Raising a lower bound one operator at a time: 4 electrons in 4 orbitals of [H₃C···H···SH]⁻ with H1 1.78 Å from C and 1.37 Å from S

The reacting complex [H₃C···H···SH]⁻, with H1 1.78 Å from C and 1.37 Å from S, in a straight line. Bond lengths in Å: C–H5 1.08. We keep 4 electrons in 4 localized RHF/cc-pVDZ orbitals, and freeze the other 24. Filled in the mean field: 1 = σ(C–H5), 2 = sp(C). Empty: 3 = σ*(C–H5), 4 = σ*(C–H1–S).

Let a_p and b_p remove an up and a down electron from orbital p, and E_pq = a_p†a_q + b_p†b_q. Then H = Σ h_pq E_pq + ½ Σ (pq|rs) (E_pq E_rs − δ_qr E_ps) is defined by these rounded integrals, with h_pq = h_qp and (pq|rs) = (qp|rs) = (rs|pq). Any others are set to zero. That can drop small repulsion integrals, apart from their mean field, which we add to h. With that and the rounding, this H is only a model of the active space. Energies are in millihartree.
h11 = −1854, h22 = −1438, h33 = −1023, h44 = −502, h12 = −120, h13 = −149, h14 = −22, h23 = −54, h24 = −232, h34 = −16
(11|11) = 675, (11|22) = 404, (11|33) = 621, (11|44) = 260, (22|22) = 537, (22|33) = 427, (22|44) = 384, (33|33) = 626, (33|44) = 271, (44|44) = 536
(12|12) = 24, (13|13) = 148, (14|14) = 6, (23|23) = 26, (24|24) = 74, (34|34) = 7
(11|12) = 14, (11|13) = −9, (11|14) = 2, (11|23) = 29, (11|24) = 85, (11|34) = 4, (22|12) = 28, (22|13) = 88, (22|14) = 12, (22|23) = 6, (22|24) = 74, (22|34) = 2, (33|12) = 11, (33|13) = 7, (33|23) = 20, (33|24) = 94, (44|12) = 16, (44|13) = 44, (44|14) = 11, (44|24) = −59, (44|34) = 2
(12|13) = 11, (12|14) = 12, (12|23) = 18, (12|24) = 5, (12|34) = 10, (13|14) = 3, (13|23) = −7, (13|24) = 32, (13|34) = −3, (14|23) = 9, (14|34) = 6, (23|24) = 2, (23|34) = 12

E₀ is the lowest energy of this finite-basis H for N↑ = 2 up and N↓ = 2 down electrons. Write u_p = a_p†a_p and d_p = b_p†b_p for the occupations. ⟨H⟩ is linear in the moments, the expectation values of normal-ordered products, which make up the reduced density matrices (RDMs). As H is real, we can take the state to be real, so that a product and its adjoint have the same moment. We also average every state over exchanging up and down, so that ⟨d1⟩ = ⟨u1⟩ and so on. Minimizing ⟨H⟩ over all values of the moments that meet a chosen set of necessary conditions is a semidefinite program, and gives a lower bound (the variational 2-RDM method, or bootstrap).

The N-representability conditions that we impose are:
- Sum rules: ⟨(N↑ − 2)X⟩ = ⟨(N↓ − 2)X⟩ = 0, where X is 1, a_p†a_q or b_p†b_q.
- Box bounds: a product of occupations has a moment between 0 and 1, and any other moment is within ±0.5.
- ⟨A†A⟩ ≥ 0 for each single operator A that is a product of one or two creators or annihilators.
- The square O†O has ⟨O†O⟩ ≥ 0 for every real combination O of the operators in a chosen basis, so that their moment matrix ⟨A†B⟩ is positive semidefinite. It has a block for each way of changing N↑ and N↓, up to exchanging them: a†a (with b†b and 1), a†b, aa, ba, a†a†, a†b†, a and a†. Complete blocks give the P (pair), Q (hole pair) and G (particle–hole) conditions.

This H is small enough to diagonalize, so we do that first. To make a trial state, we take the main kets of the exact lowest state, and optimize and round their amplitudes. This trial state, which we don't normalize, gives an upper bound. In its kets, pq creates the singlet pair a_p†b_q† + a_q†b_p†, and pp creates a_p†b_p†.
ψ = 500|11 22⟩ − 43|22 33⟩ − 29|11 44⟩ − 10|13 24⟩ − 8|11 33⟩ − 7|11 24⟩ − 5|12 33⟩ − 4|14 23⟩ + 3|33 44⟩ − 2|13 44⟩
Its energy is U ≈ −3823.479, and its correlation energy, counted from its first ket, is 19.5. The orbitals hold 1.98, 1.99, 0.02 and 0.01 electrons. By the gap we mean U minus the lower bound, and by a gain or loss a rise or fall of the lower bound. We also solve with complete blocks beforehand, and use that bound and E₀ to judge our progress and decide when to stop.

We start from 53 operators, and add 4 by a quick search that, after each solve, takes the candidate with the highest estimated gain per operator. That gives this basis:
Complete blocks: a, a†
Block a†a: all but a1†a2, a1†a4, a3†a2, a4†a1, a4†a3, b1†b2, b2†b1, b2†b3, b3†b2, b3†b4, b4†b1 and b4†b3
Block a†b: a1†b1, a1†b3, a2†b2, a2†b4, a3†b1, a3†b3, a4†b2, a4†b4
Block aa: a3a1, a4a2
Block ba: b1a1, b3a1, b2a2, b4a2, b1a3, b3a3, b2a4, b4a4
Block a†a†: a1†a3†, a2†a4†
Block a†b†: a1†b1†, a1†b3†, a2†b2†, a2†b4†, a3†b1†, a3†b3†, a4†b2†, a4†b4†
The bound is then −3828.97.

At each step we look for single operators or small groups that would rule out the current minimizer, and shortlist them, mainly by cheap estimates that use ψ. We try each candidate by solving again, and keep the one that raises the bound most per operator. Those that we show or work through are picked afterwards: the winner, and a sample that favours large gains and violations. Choices are made before rounding, and ties or very near ties are broken arbitrarily. Gains, losses and computed bounds follow from the rounded gaps, so a very small gain or loss shows as zero. Moments, matrix entries, weights and other diagnostics are each rounded from unrounded values, so they can disagree in the last digits, or show as zero when small. Numbers are computed in floating point unless they are called proved. Proved bounds are rounded outwards, and the windows between them come from the printed numbers, as do percentages. By the minimizer we mean the optimal moments, taken near their analytic centre if they aren't unique.

The dual solution is a certificate: it writes ⟨H⟩ as the bound plus nonnegative terms, such as weighted squares. A term's slack is its value in ψ, so the slacks add up to the gap and show where the bound, or ψ, falls short. In a tight certificate, an operator's square can therefore have a large weight only if the operator nearly annihilates ψ. A certificate's split into squares isn't unique, so squares that we quote in different places can come from different splits.

Step 1. The gap is 5.49. We try 45 candidates.
Terms with most slack, taking at most one from each block: the square of a1†a3 + 0.88 a2†a1 + 0.85 u1 − 0.71 + … with weight 143 has 1.6; the square of a2†b2† + 0.14 a1†b1† + 0.08 a4†b4† + 0.06 a3†b3† + … with weight 343 has 0.5; the square of a2†b4 + 0.65 a1†b3 − 0.32 a2†b2 − 0.1 a3†b1 + … with weight 176 has 0.43.
The off-diagonal moments that lower the minimizer's energy most, relative to ψ, are ⟨d2a2†a4⟩ = −0.025 (−0.014 in ψ; coefficient 296 in ⟨H⟩, counting every term with this moment), ⟨d1a2†a4⟩ = −0.022 (−0.013 in ψ; coefficient 340 in ⟨H⟩), ⟨u1a2†a4⟩ = −0.022 (−0.013 in ψ; coefficient 292 in ⟨H⟩) and ⟨a2†b2†b4a4⟩ = −0.075 (−0.058 in ψ; coefficient 148 in ⟨H⟩).
As a check, we then solve for each operator not yet in block a†a, with these gains: a1†a2 → 2.32; a1†a4 → 0.39; a3†a2 → 1.68; a4†a1 → 0.50; a4†a3 → 1.43; b1†b2 → 2.23; b2†b1 → 0.33; b2†b3 → 0.40; b3†b2 → 1.79; b3†b4 → 0.22; b4†b1 → 0.88; b4†b3 → 1.20.
And for each not yet in block a†b: a1†b2 → 0.54; a1†b4 → 0.21; a2†b1 → 0.09; a2†b3 → 0.14; a3†b2 → 1.47; a3†b4 → 0.10; a4†b1 → 0.48; a4†b3 → 0.20.
And for each not yet in block aa: a2a1 → 0.00; a4a1 → 0.00; a3a2 → 0.94; a4a3 → 0.00.
And for each not yet in block ba: b2a1 → 1.52; b4a1 → 0.08; b1a2 → 1.52; b3a2 → 0.56; b2a3 → 0.56; b4a3 → 0.59; b1a4 → 0.08; b3a4 → 0.59.
And for each not yet in block a†a†: a1†a2† → 0.00; a1†a4† → 0.94; a2†a3† → 0.00; a3†a4† → 0.00.
And for each not yet in block a†b†: a1†b2† → 0.57; a1†b4† → 0.43; a2†b1† → 0.57; a2†b3† → 0.07; a3†b2† → 0.07; a3†b4† → 0.64; a4†b1† → 0.43; a4†b3† → 0.64.
The best of these is also the best of our candidates. We keep a1†a2, which moves an electron from sp(C) to σ(C–H5). Since a1†a2 puts an electron into the nearly full σ(C–H5), it nearly annihilates ψ, and its square averages to only 0.0079 there. The new certificate has a1†a2 in the square of u3 + 0.86 u1 − 0.58 a1†a2 + 0.25 a1†a3 − 1.27 + …, with weight 365, and its cross terms with a1†a2 supply −105 of the coefficient −216 of ⟨a2†a3⟩ in ⟨H⟩.

If a square averages to −v at the minimizer, forcing it up to zero should raise the bound by about kv²/2, where k is its stiffness. A new operator often gains more than that, since it allows other squares too. One extra solve gives the stiffness of every square: 1/k = gᵀ(∇²Φ)⁻¹g, where g is the gradient of that average with respect to the independent moments, and Φ = −μ Σ log det is the interior-point solver's barrier, summed over the blocks and scalar inequalities, at the central path's point with μ = gap/200.

Step 2. The gap is 3.17. We try 42 candidates, and show 10.
Slack in each block or other part of the certificate, leaving out any that rounds to zero: a†a 1.97, a†b 0.55, aa 0.01, ba 0.13, a†a† 0.01, a†b† 0.50.
Off the diagonal, the energy is lowered most by ⟨a1†a3⟩ = 0.0036 (0.0006 in ψ; coefficient −596 in ⟨H⟩), ⟨a2†b2†b3a3⟩ = −0.045 (−0.016 in ψ; coefficient 52 in ⟨H⟩), ⟨d2a2†a4⟩ = −0.019 (−0.014 in ψ; coefficient 296 in ⟨H⟩) and ⟨a1†b2†b4a3⟩ = −0.031 (−0.020 in ψ; coefficient 128 in ⟨H⟩).
The minimizer has ⟨a2†b3†b4a4⟩ = −0.007 (0.000 in ψ; coefficient 0 in ⟨H⟩) and ⟨a1†b4†b3a2⟩ = −0.005 (−0.001 in ψ; coefficient 40 in ⟨H⟩). For A = a2†a4, B = b4†b3, C = a2†a1 and D = b4†b2,
⟨A†A⟩ = ⟨u4⟩ − ⟨u2u4⟩ = 0.0058
⟨A†B⟩ = ⟨a2†b3†b4a4⟩ = −0.0065, ⟨B†B⟩ = ⟨u3⟩ − ⟨u3u4⟩ = 0.0079
⟨A†C⟩ = ⟨a1†a4⟩ − ⟨u2a1†a4⟩ = 0.0002, ⟨B†C⟩ = ⟨a1†b4†b3a2⟩ = −0.0052, ⟨C†C⟩ = ⟨u1⟩ − ⟨u1u2⟩ = 0.005
⟨A†D⟩ = ⟨a2†b2†b4a4⟩ = −0.062, ⟨B†D⟩ = ⟨a2†a3⟩ − ⟨u4a2†a3⟩ = 0.006, ⟨C†D⟩ = ⟨a1†b4†b2a2⟩ = −0.001, ⟨D†D⟩ = ⟨u2⟩ − ⟨u2u4⟩ = 0.99
So O = A + 0.8B + 0.5C + 0.06D has ⟨O†O⟩ = −0.0056, against 0.0061 in ψ.
Adding b4†b3 would give the enlarged matrix the lowest eigenvalue −0.0055, whose eigenvector's square has stiffness 3500, which suggests a gain of 0.05. It gains 0.44.
Other candidates:
add | lowest eigenvector of the enlarged matrix | eigenvalue −v | eigenvector's square in ψ | k | kv²/2 | gain
a1†a4 | 0.7 a1†a4 − 0.5 a2†a3 + 0.3 a1†a2 − 0.2 b1†b4 + … | −0.0014 | 0.0024 | 87000 | 0.09 | 0.13
a3†a2 | 0.6 b1†b4 − 0.6 b1†b3 + 0.2 b2†b4 + 0.06 a3†a2 + … | −0.0029 | 0.0030 | 110000 | 0.46 | 0.67
a4†a3 | 0.7 b2†b4 + 0.5 a4†a3 + 0.3 a2†a1 − 0.2 u4 + … | −0.0047 | 0.0022 | 3200 | 0.04 | 0.47
b1†b2 | 0.6 a3†a4 + 0.6 b1†b2 − 0.3 a2†a1 + 0.2 a1†a2 + … | −0.0038 | 0.0030 | 33000 | 0.24 | 0.66
b3†b2 | 0.7 a2†a3 − 0.6 a1†a3 + 0.3 a2†a4 + 0.06 b3†b2 + … | −0.0036 | 0.0022 | 84000 | 0.54 | 0.65
a1†b2 | 0.6 a1†b1 − 0.5 a2†b2 + 0.5 a3†b3 − 0.3 a1†b2 + … | −0.00056 | 0.00064 | 85000 | 0.01 | 0.03
a3†b2 | 0.9 a1†b3 − 0.4 a2†b4 + 0.1 a2†b2 + 0.04 a3†b2 + … | −0.0016 | 0.0017 | 200000 | 0.26 | 0.48
a3†b2† | 0.7 a2†b2† − 0.5 a3†b1† + 0.3 a3†b2† + 0.3 a1†b3† + … | −0.00039 | 0.0010 | 150000 | 0.01 | 0.04
a3†b4† | 0.9 a1†b1† + 0.4 a2†b2† + 0.1 a2†b4† + 0.04 a3†b4† + … | −0.0016 | 0.0019 | 160000 | 0.20 | 0.25
We keep a3†a2, which moves an electron from sp(C) to σ*(C–H5).

Step 3. The gap is 2.503. We try 47 candidates, and show 9.
The minimizer has ⟨a1†b4†b3a2⟩ = −0.0046 (−0.0011 in ψ; coefficient 40 in ⟨H⟩) and ⟨a1†b1†b4a3⟩ = −0.030 (0.000 in ψ; coefficient 12 in ⟨H⟩). For A = a1†b3, B = a2†b4, C = a3†b1 and D = a4†b1,
⟨A†A⟩ = ⟨u3⟩ − ⟨u1d3⟩ = 0.0085
⟨A†B⟩ = −⟨a1†b4†b3a2⟩ = 0.0046, ⟨B†B⟩ = ⟨u4⟩ − ⟨u2d4⟩ = 0.0050
⟨A†C⟩ = −⟨a1†b1†b3a3⟩ = 0.0868, ⟨B†C⟩ = −⟨a1†b2†b3a4⟩ = 0.030, ⟨C†C⟩ = ⟨u1⟩ − ⟨u1d3⟩ = 0.99
⟨A†D⟩ = −⟨a1†b1†b4a3⟩ = 0.030, ⟨B†D⟩ = −⟨a1†b2†b4a4⟩ = −0.015, ⟨C†D⟩ = −⟨d1a3†a4⟩ = 0.00, ⟨D†D⟩ = ⟨u1⟩ − ⟨u1d4⟩ = 0.99
So O = A − 0.5B − 0.07C − 0.04D has ⟨O†O⟩ = −0.0015, against 0.0023 in ψ.
Adding a4†b1 would give eigenvalue −0.0012 and stiffness 210000, so we expect 0.15. It gains 0.229.
Other candidates:
add | eigenvector | −v | in ψ | k | kv²/2 | gain
a1†a4 | 0.5 a1†a3 + 0.5 a1†a4 − 0.4 b1†b4 + 0.4 b1†b3 + … | −0.00033 | 0.00081 | 110000 | 0.006 | 0.092
a4†a3 | 0.6 b2†b4 + 0.6 a4†a3 − 0.4 b1†b3 + 0.2 a2†a1 + … | −0.010 | 0.0027 | 850 | 0.043 | 0.322
b1†b2 | 0.7 a3†a4 + 0.5 b1†b2 − 0.3 a2†a1 + 0.3 a1†a2 + … | −0.0029 | 0.0030 | 84000 | 0.35 | 0.511
b3†b4 | 0.6 b3†b4 + 0.6 a1†a2 + 0.5 a3†a4 + 0.2 d1 + … | −0.0020 | 0.0031 | 78000 | 0.16 | 0.337
b4†b3 | 0.6 b4†b3 + 0.6 a2†a4 − 0.4 a1†a3 + 0.2 a2†a1 + … | −0.010 | 0.0031 | 890 | 0.045 | 0.437
a4a1, a3a2 | 0.8 a4a2 − 0.4 a3a2 − 0.4 a4a1 + 0.2 a3a1 | −0.00089 | 0.00093 | 240000 | 0.10 | 0.145
b2a1 | 0.8 b3a3 + 0.6 b4a4 + 0.1 b2a4 − 0.023 b2a1 + … | −0.00053 | 0.00084 | 570000 | 0.080 | 0.094
a4†b3† | 0.9 a1†b1† + 0.2 a2†b2† − 0.2 a3†b1† + 0.03 a4†b3† + … | −0.0010 | 0.0013 | 250000 | 0.13 | 0.209
We keep b1†b2, which moves an electron from sp(C) to σ(C–H5). Since b1†b2 puts an electron into the nearly full σ(C–H5), it nearly annihilates ψ, and its square averages to only 0.0079 there. The new certificate has b1†b2 in the square of a3†a4 + 0.69 b1†b2 − 0.67 u3 + 1.07 + …, with weight 128.

Step 4. The gap is 1.992. We try 45 candidates, and show 8.
Slack by part: a†a 1.61, a†b 0.10, ba 0.14, a†b† 0.14.
(a) The minimizer has ⟨a1†b3†b4a3⟩ = 0.0026 (0.0000 in ψ; coefficient −12 in ⟨H⟩). For A = a3†b3 and B = a1†b4,
⟨A†A⟩ = ⟨u3⟩ − ⟨u3d3⟩ = 0.0003
⟨A†B⟩ = −⟨a1†b3†b4a3⟩ = −0.0026, ⟨B†B⟩ = ⟨u4⟩ − ⟨u1d4⟩ = 0.0006
So O = A + 0.9B has ⟨O†O⟩ = −0.0039, against 0.0010 in ψ.
Adding a1†b4 would give eigenvalue −0.0028 and stiffness 2800, so we expect 0.011. It gains 0.070.
(b) The minimizer has ⟨a2†a3⟩ = 0.0011 (0.0000 in ψ; coefficient −216 in ⟨H⟩) and ⟨u3⟩ = 0.0090 (0.0084 in ψ). For A = a1†b3† and B = a1†b2†,
⟨A†A⟩ = 1 − ⟨u1⟩ − ⟨u3⟩ + ⟨u1d3⟩ = 0.00048
⟨A†B⟩ = −⟨a2†a3⟩ + ⟨d1a2†a3⟩ = −0.00107, ⟨B†B⟩ = 1 − ⟨u1⟩ − ⟨u2⟩ + ⟨u1d2⟩ = 0.0011
So O = A + 0.7B has ⟨O†O⟩ = −0.00048, against 0.00085 in ψ.
Adding a1†b2† would give eigenvalue −0.00069 and stiffness 120000, so we expect 0.029. It gains 0.042.
(c) The minimizer has ⟨a1†b3†b4a3⟩ = 0.0026 (0.0000 in ψ; coefficient −12 in ⟨H⟩). For A = a1†a3, B = b4†b3, C = b3†b1 and D = b4†b2,
⟨A†A⟩ = ⟨u3⟩ − ⟨u1u3⟩ = 0.00866
⟨A†B⟩ = ⟨a1†b3†b4a3⟩ = 0.00263, ⟨B†B⟩ = ⟨u3⟩ − ⟨u3u4⟩ = 0.0077
⟨A†C⟩ = ⟨a1†b1†b3a3⟩ = −0.0873, ⟨B†C⟩ = 0, ⟨C†C⟩ = ⟨u1⟩ − ⟨u1u3⟩ = 0.991
⟨A†D⟩ = ⟨a1†b2†b4a3⟩ = −0.0245, ⟨B†D⟩ = ⟨a2†a3⟩ − ⟨u4a2†a3⟩ = 0.001, ⟨C†D⟩ = −⟨a1†a4†a3a2⟩ = 0.00, ⟨D†D⟩ = ⟨u2⟩ − ⟨u2u4⟩ = 0.99
So O = A − 0.3B + 0.09C + 0.02D has ⟨O†O⟩ = −0.00051, against 0.0010 in ψ.
Adding b4†b3 would give eigenvalue −0.0019 and stiffness 21000, so we expect 0.038. It gains 0.402.
Gains from other candidates: a4†a3, b2†b1 and b4†b3 → 0.747; a4†b1 → 0.078; b1a2 → 0.101; b2a3 → 0.049; a3†b4† → 0.115.
We keep b4†b3, which moves an electron from σ*(C–H5) to σ*(C–H1–S).

Step 5. The gap is 1.590. We try 41 candidates, and show 9.
Off the diagonal, the energy is lowered most by ⟨a1†a3⟩ = 0.0029 (0.0006 in ψ; coefficient −596 in ⟨H⟩), ⟨a1†b2†b4a3⟩ = −0.027 (−0.020 in ψ; coefficient 128 in ⟨H⟩), ⟨d2a2†a4⟩ = −0.0169 (−0.0138 in ψ; coefficient 296 in ⟨H⟩) and ⟨a2†b2†b3a3⟩ = −0.032 (−0.016 in ψ; coefficient 52 in ⟨H⟩).
The minimizer has ⟨a1†b4†b3a2⟩ = −0.0031 (−0.0011 in ψ; coefficient 40 in ⟨H⟩) and ⟨a1†a4†a3a2⟩ = −0.0039 (−0.0028 in ψ; coefficient −88 in ⟨H⟩). For A = a3†a4, B = b3†b4, C = a1†a2 and D = b1†b2,
⟨A†A⟩ = ⟨u4⟩ − ⟨u3u4⟩ = 0.0043
⟨A†B⟩ = ⟨a3†b4†b3a4⟩ = 0.00046, ⟨B†B⟩ = ⟨u4⟩ − ⟨u3u4⟩ = 0.0043
⟨A†C⟩ = ⟨a1†a4†a3a2⟩ = −0.0039, ⟨B†C⟩ = ⟨a1†b4†b3a2⟩ = −0.0031, ⟨C†C⟩ = ⟨u2⟩ − ⟨u1u2⟩ = 0.0078
⟨A†D⟩ = ⟨a1†b4†b3a2⟩ = −0.0031, ⟨B†D⟩ = ⟨a1†a4†a3a2⟩ = −0.0039, ⟨C†D⟩ = ⟨a1†b2†b1a2⟩ = 0.0005, ⟨D†D⟩ = ⟨u2⟩ − ⟨u1u2⟩ = 0.0078
So O = A + B + 0.8C + 0.8D has ⟨O†O⟩ = −0.0023, against 0.0065 in ψ.
Adding b3†b4 would give eigenvalue −0.0013 and stiffness 120000, so we expect 0.10. It gains 0.168.
Other candidates:
add | eigenvector | −v | in ψ | k | kv²/2 | gain
a4†a3 | 0.6 a2†a1 − 0.4 u2 − 0.3 d4 + 0.3 a4†a3 + … | −0.00064 | 0.0015 | 380000 | 0.078 | 0.168
b2†b1 | 0.4 b2†b1 − 0.4 a3†a4 + 0.4 b4†b3 − 0.3 a1†a2 + … | −0.00080 | 0.0015 | 250000 | 0.080 | 0.177
b2†b3 | 0.8 b2†b3 − 0.4 b1†b3 + 0.4 b1†b4 + 0.2 b2†b4 + … | −0.0010 | 0.00062 | 200000 | 0.10 | 0.148
a1†b4, a3†b2 | 0.8 a1†b4 + 0.5 a2†b4 − 0.2 a1†b3 − 0.09 a1†b1 + … | −0.0014 | 0.00042 | 79000 | 0.077 | 0.116
b2a1 | 0.9 b3a3 + 0.5 b4a4 + 0.07 b1a1 − 0.015 b2a1 + … | −0.00021 | 0.00038 | 1900000 | 0.042 | 0.052
a1†a4† | 0.9 a1†a3† + 0.4 a2†a4† + 0.1 a1†a4† | −0.000077 | 0.000042 | 2500000 | 0.007 | 0.019
a2†b1† | 0.6 a2†b1† + 0.6 a3†b1† − 0.3 a1†b3† + 0.3 a1†b1† + … | −0.00049 | 0.00033 | 140000 | 0.017 | 0.030
a3†b4† | 0.9 a1†b1† + 0.4 a2†b2† + 0.1 a2†b4† + 0.012 a3†b4† + … | −0.00015 | 0.00027 | 1000000 | 0.011 | 0.025
We keep b2†b1, which moves an electron from σ(C–H5) to sp(C). The new certificate has b2†b1 in the square of d3 + 0.99 u1 + 0.43 b2†b1 − 2 + …, with weight 199.

Step 6. The gap is 1.413. We try 43 candidates, and show 9.
Slack by part: a†a 1.02, a†b 0.16, ba 0.16, a†b† 0.07.
Terms with most slack: the square of u1 + 0.94 u3 + 0.91 d3 − 1.95 + … with weight 226 has 0.60.
(a) The minimizer has ⟨a1†b2†b3a4⟩ = −0.021 (−0.008 in ψ; coefficient 36 in ⟨H⟩). For A = a1†b2†, B = a3†b4† and C = a4†b3†,
⟨A†A⟩ = 1 − ⟨u1⟩ − ⟨u2⟩ + ⟨u1d2⟩ = 0.00059
⟨A†B⟩ = ⟨a1†b2†b4a3⟩ = −0.024, ⟨B†B⟩ = 1 − ⟨u3⟩ − ⟨u4⟩ + ⟨u3d4⟩ = 0.99
⟨A†C⟩ = ⟨a1†b2†b3a4⟩ = −0.021, ⟨B†C⟩ = ⟨a3†b4†b3a4⟩ = 0.00, ⟨C†C⟩ = 1 − ⟨u3⟩ − ⟨u4⟩ + ⟨u3d4⟩ = 0.99
So O = A + 0.02B + 0.02C has ⟨O†O⟩ = −0.00042, against 0.00029 in ψ.
Adding a1†b2†, a3†b4† and a4†b3† would give eigenvalue −0.0015 and stiffness 58000, so we expect 0.065. They gain 0.130, and separately they gain 0.027, 0.018 and 0.018.
(b) The minimizer has ⟨a1†b4†b3a2⟩ = −0.0031 (−0.0011 in ψ; coefficient 40 in ⟨H⟩) and ⟨a1†a4†a3a2⟩ = −0.0035 (−0.0028 in ψ; coefficient −88 in ⟨H⟩). For A = a2†a1, B = b2†b1, C = a4†a3 and D = b4†b3,
⟨A†A⟩ = ⟨u1⟩ − ⟨u1u2⟩ = 0.00421
⟨A†B⟩ = ⟨a1†b2†b1a2⟩ = 0.00046, ⟨B†B⟩ = ⟨u1⟩ − ⟨u1u2⟩ = 0.00421
⟨A†C⟩ = ⟨a1†a4†a3a2⟩ = −0.00351, ⟨B†C⟩ = ⟨a1†b4†b3a2⟩ = −0.00311, ⟨C†C⟩ = ⟨u3⟩ − ⟨u3u4⟩ = 0.0079
⟨A†D⟩ = ⟨a1†b4†b3a2⟩ = −0.00311, ⟨B†D⟩ = ⟨a1†a4†a3a2⟩ = −0.00351, ⟨C†D⟩ = ⟨a3†b4†b3a4⟩ = 0.00045, ⟨D†D⟩ = ⟨u3⟩ − ⟨u3u4⟩ = 0.0079
So O = A + B + 0.8C + 0.8D has ⟨O†O⟩ = −0.0012, against 0.0077 in ψ.
Adding a4†a3 would give eigenvalue −0.00091 and stiffness 200000, so we expect 0.083. It gains 0.168.
Gains from other candidates: b2†b3 → 0.150; b3†b2 → 0.133; b3†b4 → 0.143; a1†b4 → 0.044; b1a2 → 0.059; b4a3 → 0.077; a2†b3† → 0.020.
We keep a4†a3, which moves an electron from σ*(C–H5) to σ*(C–H1–S).

Step 7. The gap is 1.245. We try 42 candidates, and show 7.
add | eigenvector | −v | in ψ | k | kv²/2 | gain
b2†b3 | 0.7 b2†b3 − 0.4 b1†b3 + 0.4 b1†b4 + 0.3 b2†b4 + … | −0.0010 | 0.00054 | 190000 | 0.10 | 0.143
b3†b4 | 0.4 b3†b4 + 0.4 a3†a4 + 0.4 b1†b2 + 0.3 a1†a2 + … | −0.00064 | 0.00093 | 600000 | 0.12 | 0.158
a1†b4 | 0.7 a2†b4 + 0.7 a1†b4 − 0.1 a1†b1 + 0.1 a1†b3 + … | −0.00094 | 0.00030 | 62000 | 0.027 | 0.034
a1†b4, a3†b2 | 0.7 a1†b4 + 0.6 a2†b4 − 0.2 a1†b3 − 0.1 a1†b1 + … | −0.0014 | 0.00017 | 60000 | 0.059 | 0.102
b1a4 | 0.8 b2a4 − 0.4 b3a3 + 0.3 b1a3 − 0.1 b1a4 + … | −0.000094 | 0.00039 | 840000 | 0.004 | 0.016
a1†b2†, a3†b4† | 0.7 a1†b2† + 0.6 a2†b2† + 0.3 a1†b3† − 0.1 a3†b1† + … | −0.0012 | 0.00014 | 76000 | 0.055 | 0.086
a3†b4† | 0.9 a2†b2† − 0.3 a3†b1† + 0.3 a1†b1† + 0.009 a3†b4† + … | −0.000079 | 0.00023 | 2200000 | 0.007 | 0.020
We keep b3†b4, which moves an electron from σ*(C–H1–S) to σ*(C–H5).

Step 8. The gap is 1.087. We try 41 candidates, and show 10.
(a) The minimizer has ⟨a2†b2†b3a3⟩ = −0.026 (−0.016 in ψ; coefficient 52 in ⟨H⟩) and ⟨a1†b2†b3a4⟩ = −0.016 (−0.008 in ψ; coefficient 36 in ⟨H⟩). For A = b2†b3, B = b1†b4, C = a2†a3 and D = a3†a2,
⟨A†A⟩ = ⟨u3⟩ − ⟨u2u3⟩ = 0.00100
⟨A†B⟩ = −⟨a1†a3†a4a2⟩ = 0.00006, ⟨B†B⟩ = ⟨u4⟩ − ⟨u1u4⟩ = 0.00080
⟨A†C⟩ = ⟨a2†b3†b2a3⟩ = −0.00038, ⟨B†C⟩ = ⟨a1†b3†b2a4⟩ = −0.00055, ⟨C†C⟩ = ⟨u3⟩ − ⟨u2u3⟩ = 0.00100
⟨A†D⟩ = ⟨a2†b2†b3a3⟩ = −0.0259, ⟨B†D⟩ = ⟨a1†b2†b3a4⟩ = −0.0162, ⟨C†D⟩ = 0, ⟨D†D⟩ = ⟨u2⟩ − ⟨u2u3⟩ = 0.99
So O = A + 0.9B + 0.7C + 0.04D has ⟨O†O⟩ = −0.00063, against 0.00058 in ψ.
Adding b2†b3 would give eigenvalue −0.00071 and stiffness 220000, so we expect 0.055. It gains 0.081.
(b) The minimizer has ⟨d2a1†a2⟩ = −0.0001 (0.0008 in ψ; coefficient 112 in ⟨H⟩). For A = a1†b2†, B = a2†b2† and C = a4†b4†,
⟨A†A⟩ = 1 − ⟨u1⟩ − ⟨u2⟩ + ⟨u1d2⟩ = 0.0006
⟨A†B⟩ = −⟨a1†a2⟩ + ⟨d2a1†a2⟩ = −0.00103, ⟨B†B⟩ = 1 − 2⟨u2⟩ + ⟨u2d2⟩ = 0.0043
⟨A†C⟩ = ⟨a1†b2†b4a4⟩ = −0.0011, ⟨B†C⟩ = ⟨a2†b2†b4a4⟩ = −0.0601, ⟨C†C⟩ = 1 − 2⟨u4⟩ + ⟨u4d4⟩ = 0.99
So O = A + B + 0.06C has ⟨O†O⟩ = −0.00094, against 0.00058 in ψ.
Adding a1†b2† would give eigenvalue −0.00065 and stiffness 75000, so we expect 0.016. It gains 0.026.
Gains from other candidates: b3†b2 → 0.079; a1†b4 → 0.028; a1†b4 and a3†b2 → 0.077; b2a1 → 0.057; b4a1 → 0.014; b1a2 → 0.057; b3a2 → 0.017; a1†b4† → 0.017.
We keep b2†b3, which moves an electron from σ*(C–H5) to sp(C).

With 8 operators added, the bound is −3824.485 and the gap is 1.006. We stop here, because little is left to gain in this way.

To judge what completing one block would gain, we can add up kv²/2 over the negative eigenvectors that it would have at the last minimizer:
block | lowest eigenvalue | Σ kv²/2 | gain
a†a | −0.00040 | 0.059 | 0.102
a†b | −0.0011 | 0.094 | 0.098
aa | −0.000080 | 0.007 | 0.016
ba | −0.00086 | 0.037 | 0.144
a†a† | −0.000080 | 0.007 | 0.016
a†b† | −0.0013 | 0.054 | 0.093
Completing every block, which gives all of P, Q and G, would leave a gap of 0.725. Adding the T1 and T2 conditions as well, ⟨O†O + OO†⟩ ≥ 0 for every cubic O, would leave 0.082.

To see which of the first 7 choices still matter, we take each out of the final basis in turn:
operators | gain when added | loss if removed now
a1†a2 | 2.32 | 0.246
a3†a2 | 0.67 | 0.411
b1†b2 | 0.511 | 0.232
b4†b3 | 0.402 | 0.182
b2†b1 | 0.177 | 0.095
a4†a3 | 0.168 | 0.171
b3†b4 | 0.158 | 0.096

Call an orbital full if it holds over 1.5 electrons in ψ, empty if under 0.5, and otherwise half-full. This is what the bound loses when a whole class of operators is taken out of the basis, leaving aside the constant and any linear operators:
takes electrons from | puts them into | operators | loss
full | full | 10 | 265.5
empty | full | 9 | 320
full | empty | 7 | 150.9
empty | empty | 10 | 143.6
empty, full | – | 6 | 0.062
full, full | – | 2 | 0.486
empty, empty | – | 2 | 0.511
– | empty, full | 6 | 0.064
– | full, full | 2 | 0.673
– | empty, empty | 2 | 0.669

The sum-of-squares certificate for the conditions that we chose, rounded to rational numbers and verified in exact arithmetic, proves E₀ ≥ −3824.485. These are some of its main squares:
weight | operator | slack
938 | b1†b3 + 0.27 a1†a3 + 0.09 a3†a1 + 0.08 b1†b4 + … | 0.09
305 | u3 + 0.91 u1 + 0.32 d1 − 1.24 + … | 0.24
269 | d3 + 0.92 d1 + 0.32 a2†a4 − 1.03 + … | 0.16
196 | b3a3 + 0.09 b4a2 + 0.09 b2a4 + 0.09 b1a1 + … | 0.06
153 | a2†a4 + 0.69 a1†a3 + 0.33 a2†a3 + 0.21 d2 + … | 0.03
135 | a1†b3 + 0.69 a2†b4 − 0.34 a2†b2 − 0.1 a3†b1 + … | 0.03
To see why b1†b3 and a3†a1 go together, note that b1†b3|22 33⟩ = a3†a1|11 22⟩. These kets have amplitudes −43 and 500 in ψ, so they cancel in b1†b3 + 0.086 a3†a1. Its square averages to 0.00066 in ψ, against 0.0080 for b1†b3 alone.
Note that u1|11 22⟩ = |11 22⟩. So this ket of ψ is annihilated by u1 − 1. Its square averages to 0.008 in ψ, against 1.0 for u1 alone.
Note that d1|11 22⟩ = |11 22⟩. So this ket of ψ is annihilated by d1 − 1. Its square averages to 0.008 in ψ, against 1.0 for d1 alone.

With the trial state, we have proved −3824.485 ≤ E₀ ≤ −3823.479, a window of 1.006, or 5.2% of ψ's correlation energy. Our earlier diagonalization gave E₀ ≈ −3823.561, so the lower bound is off by 0.924 and the upper by 0.082.